Exactly solvable pieces for the SU(3) Heisenberg model on a modulated checkerboard lattice, J = (1, 1/2, 1/2, 2/3)

SU(3) spins, each with three colours, sit on an infinite checkerboard lattice with a periodic pattern of couplings. Its 2D cell has four sites (A, B1, B2, C), and B1(1,0) is B1 shifted by (1,0) cells. Each cell's twelve bonds form four symmetry classes:
class 1, J₁ = 1: A–B1, A–B1(1,0), A–B2, A–B2(−1,0) (making one-dimensional strands)
class 2, J₂ = 1/2: B1–C(0,−1), B1–C(−1,−1), B2–C, B2–C(1,0) (making one-dimensional strands)
class 3, J₃ = 1/2: A–C, A–C(0,−1) (making chains)
class 4, J₄ = 2/3: B1–B1(1,0), B2–B2(1,0) (making chains)
H = Σ J Pᵢⱼ counts each bond once, and Pᵢⱼ swaps two sites' colours. Bound the ground-state energy per site, e.

Decimal bounds are rounded outwards (lower ones down, upper ones up). Gaps and percentages come from the printed numbers.

Let pₖ be the mean of ⟨P⟩ over class k. The classes have 1, 1, 1/2 and 1/2 bonds per site, so e = p₁ + (1/2)p₂ + (1/4)p₃ + (1/3)p₄. An operator inequality on a small piece, averaged over its symmetry copies, constrains p₁, p₂, p₃ and p₄ in any state. Minimizing e under such constraints gives a lower bound. A piece's sites are numbered as listed. The sum C of all swaps within a set equals Σ (column − row) over the boxes of its Young diagram, which has at most three rows, and subsets' diagrams combine by the Littlewood–Richardson rule. Diagrams are given by row lengths, in the order of the C terms.

Single bonds allow −1 ≤ p₁, p₂, p₃, p₄ ≤ 1, so e ≥ −25/12, with the optimum p = (−1, −1, −1, −1).

Stars.
(a) On the four-arm star {A, B1, B2, B1(1,0), B2(−1,0)}, P₁₂+P₁₃+P₁₄+P₁₅ = C(1…5) − C(2…5) has minimum −2, at [2,2,1] [2,2] (C = −2, 0) and [3,1,1] [3,1] (C = 0, 2), and next −1, at [4,1] [4] (C = 5, 6). Its four bonds of class 1 give 4p₁ ≥ −2, which the last optimum's −4 violates.
(b) The four-arm star {C, B2, B1(0,1), B2(−1,0), B1(1,1)} has the levels of (a). Its four bonds of class 2 give 4p₂ ≥ −2, which the last optimum's −4 violates.
(c) On the six-arm star {A, B1, B2, C, B1(1,0), B2(−1,0), C(0,−1)}, P₁₂+P₁₃+P₁₄+P₁₅+P₁₆+P₁₇ = C(1…7) − C(2…7) has minimum −2, at [3,3,1] [3,3] (C = 1, 3), [4,2,1] [4,2] (C = 3, 5) and [5,1,1] [5,1] (C = 7, 9), and next −1. Its bonds 1–2, 1–3, 1–5, 1–6 (class 1) and 1–4, 1–7 (class 3) give 4p₁ + 2p₃ ≥ −2, which the last optimum's −6 violates.
(d) The six-arm star {B1, A, A(−1,0), B1(1,0), B1(−1,0), C(0,−1), C(−1,−1)} has the levels of (c). Its bonds 1–2, 1–3 (class 1), 1–6, 1–7 (class 2) and 1–4, 1–5 (class 4) give 2p₁ + 2p₂ + 2p₄ ≥ −2, which the last optimum's −6 violates.
By (a), (b), (c) and (d), e = (1/24)(4p₁) + (1/24)(4p₂) + (1/8)(4p₁ + 2p₃) + (1/6)(2p₁ + 2p₂ + 2p₄) ≥ −1/12 − 1/12 − 1/4 − 1/3 = −3/4, now at p = (−1/2, −1/2, 0, 0).

Simplices gain nothing, as p = (−1/2, −1/2, 0, 0) still satisfies all 4 inequalities kept for these pieces, which aren't listed here.

Complete multipartite pieces gain nothing, as p = (−1/2, −1/2, 0, 0) still satisfies all 4 inequalities kept for these pieces, which aren't listed here.

Pieces with weighted inner bonds.
(e) On the 7-site piece {A, B1, B1(1,0), C(0,−1), B2, C, B2(−1,0)}, 3(P₁₂+P₁₃+P₁₄+P₁₅+P₁₆+P₁₇) + P₂₃+P₂₄+P₃₄+P₅₆+P₅₇+P₆₇ = 3C(1…7) − 3C(2…7) + C(5…7) + C(2…4) has minimum −6, at [3,2,2] [3,2,1] [2,1] [1³] (C = −1, 0, 0, −3), [3,3,1] [3,3] [2,1] [2,1] (C = 1, 3, 0, 0) and [4,2,1] [4,2] [2,1] [2,1] (C = 3, 5, 0, 0), up to swapping like groups of sites, and next −3. Its four class-1, four class-2, two class-3 and two class-4 bonds, counted with their weights, give 12p₁ + 4p₂ + 6p₃ + 2p₄ ≥ −6, which the last optimum's −8 violates.
(f) The 7-site piece {B1, A, B1(1,0), C(0,−1), A(−1,0), B1(−1,0), C(−1,−1)} has the levels of (e). Its four class-1, four class-2, two class-3 and two class-4 bonds, counted with their weights, give 8p₁ + 8p₂ + 2p₃ + 6p₄ ≥ −6, which the last optimum's −8 violates.
By (a), (b), (e) and (f), e = (5/64)(4p₁) + (1/192)(4p₂) + (5/192)(12p₁ + 4p₂ + 6p₃ + 2p₄) + (3/64)(8p₁ + 8p₂ + 2p₃ + 6p₄) ≥ −5/32 − 1/96 − 5/32 − 9/32 = −29/48, now at p = (−1/2, −1/2, 1/4, 1/4).

Trial states give upper bounds.
A group of n sites, antisymmetrized in n colours, has P = −1 inside. Between groups of n and m sites with s colours in common, ⟨P⟩ = s/(nm).
Colour {A, B1} with 1,2, {B2, C(1,0)} with 1,3, {C, B1(0,1)} with 1,3 and {A(0,1), B2(0,1)} with 2,3, and repeat by (2,0) and (1,−1). Then p₁ = (2 × (−1) + 6 × 1/4)/8 = −1/16, p₂ = (2 × (−1) + 4 × 1/4 + 2 × 1/2)/8 = 0, p₃ = 1/4 and p₄ = 1/4, so e ≤ 1/12 < 0.0834.
Colour {A, B1, B1(1,0)} with 1,2,3, {B2, C, C(1,0)} with 1,2,3, {A(0,1), B2(0,1), B2(−1,1)} with 1,2,3 and {B1(0,1), C(−1,0), A(−1,1)} with 1,2,3, and repeat by (2,−1) and (1,1). Then p₁ = (5 × (−1) + 7 × 1/3)/12 = −2/9, p₂ = (3 × (−1) + 9 × 1/3)/12 = 0, p₃ = (−1 + 5 × 1/3)/6 = 1/9 and p₄ = (2 × (−1) + 4 × 1/3)/6 = −1/9, so e ≤ −25/108 < −0.2314.
Random colours have e = 25/36, and the second state gains 25/27 on that.

Each row keeps the pieces above it, except in the last column. Gaps run from the exact fractions above to the −25/108 of the second state, relative to that gain.
pieces added | inequalities kept for these pieces (the strongest for each left side) | e ≥ | gap | e ≥ from these and single bonds
single bonds | 8 | −2.0834 | 200% | −2.0834
stars | 25 | −0.7500 | 56% | −0.7500
simplices | 4 | −0.7500 | 56% | −1.0834
complete multipartite pieces | 4 | −0.7500 | 56% | −1.0834
pieces with weighted inner bonds | 101 | −0.6042 | 40% | −0.7020
The last column also rests on:
  2p₁ + 2p₂ + p₃ + p₄ ≥ −2, from equal weights on the tetrahedron {A, B2, C, B2(−1,0)}
  p₁ + p₂ + p₃ + p₄ ≥ −2, from equal weights on the square {A, B1, B1(1,0), C(0,−1)} (opposite corners first)
  2p₁ + 2p₂ ≥ −2, from equal weights on the square {A, C, B2, B2(−1,0)} (opposite corners first)
  4p₁ ≥ −2, from equal weights on the square {A, A(1,0), B2, B1(1,0)} (opposite corners first)
  4p₁ − p₄ ≥ −3, from weights 2 (1–2, 1–3) and −1 (2–3) on the triangle {A, B1, B1(1,0)}
  2p₁ − 6p₂ − 3p₃ + p₄ ≥ −6, from weights 1 (2–3, 2–4, 3–4) and −3 (1–2, 1–3, 1–4) on the tetrahedron {C, A, B2, B2(−1,0)}
  for simplices, e = (1/2)p₁ + (1/12)p₄ + (1/4)(2p₁ + 2p₂ + p₃ + p₄) ≥ −1/2 − 1/12 − 1/2 = −13/12
  for complete multipartite pieces, e = (1/12)p₄ + (1/4)(p₁ + p₂ + p₃ + p₄) + (1/8)(2p₁ + 2p₂) + (1/8)(4p₁) ≥ −1/12 − 1/2 − 1/4 − 1/4 = −13/12
  for pieces with weighted inner bonds, e = (1/18)(4p₁ − p₄) + (7/936)(2p₁ − 6p₂ − 3p₃ + p₄) + (17/624)(12p₁ + 4p₂ + 6p₃ + 2p₄) + (17/312)(8p₁ + 8p₂ + 2p₃ + 6p₄) ≥ −1/6 − 7/156 − 17/104 − 17/52 = −73/104
Of the inequalities kept in all rows together, 122 aren't printed above, as no bound in the table needs them.

So −0.6042 ≤ e ≤ −0.2314. The second state leaves slack 10/9 in (a), 2 in (b), 34/9 in (e) and 34/9 in (f). Multiplied by 5/64, 1/192, 5/192 and 3/64, that is 23%, 3%, 26% and 48% of the gap of 161/432. With e ≤ −25/108, single bonds and the lettered inequalities force −0.500 ≤ p₁ ≤ 0.484; p₂ ≥ −0.500.

With unweighted pieces alone, the bound depends on the number of colours as follows:
colours | inequalities that decide | e ≥
2 | 4p₁ ≥ −1 (four-arm star); 2p₂ + p₄ ≥ 0 (triangle); 2p₁ + p₄ ≥ 0 (triangle); p₁ + p₂ + p₃ ≥ 0 (triangle) | −1/12
3 | 4p₁ ≥ −2 (four-arm star); 4p₂ ≥ −2 (four-arm star); 4p₁ + 2p₃ ≥ −2 (six-arm star); 2p₁ + 2p₂ + 2p₄ ≥ −2 (six-arm star) | −3/4
4 | 4p₁ ≥ −3 (four-arm star); 4p₂ ≥ −3 (four-arm star); 4p₁ + 2p₃ ≥ −3 (six-arm star); 2p₁ + 2p₂ + 2p₄ ≥ −3 (six-arm star) | −9/8
5 | p₁ ≥ −1 (bond); p₂ ≥ −1 (bond); 4p₁ + 2p₃ ≥ −4 (six-arm star); 2p₁ + 2p₂ + 2p₄ ≥ −4 (six-arm star) | −3/2
6 | p₁ ≥ −1 (bond); p₂ ≥ −1 (bond); 4p₁ + 2p₃ ≥ −5 (six-arm star); 2p₁ + 2p₂ + 2p₄ ≥ −5 (six-arm star) | −43/24
8 | p₁ ≥ −1 (bond); p₂ ≥ −1 (bond); p₃ ≥ −1 (bond); p₄ ≥ −1 (bond) | −25/12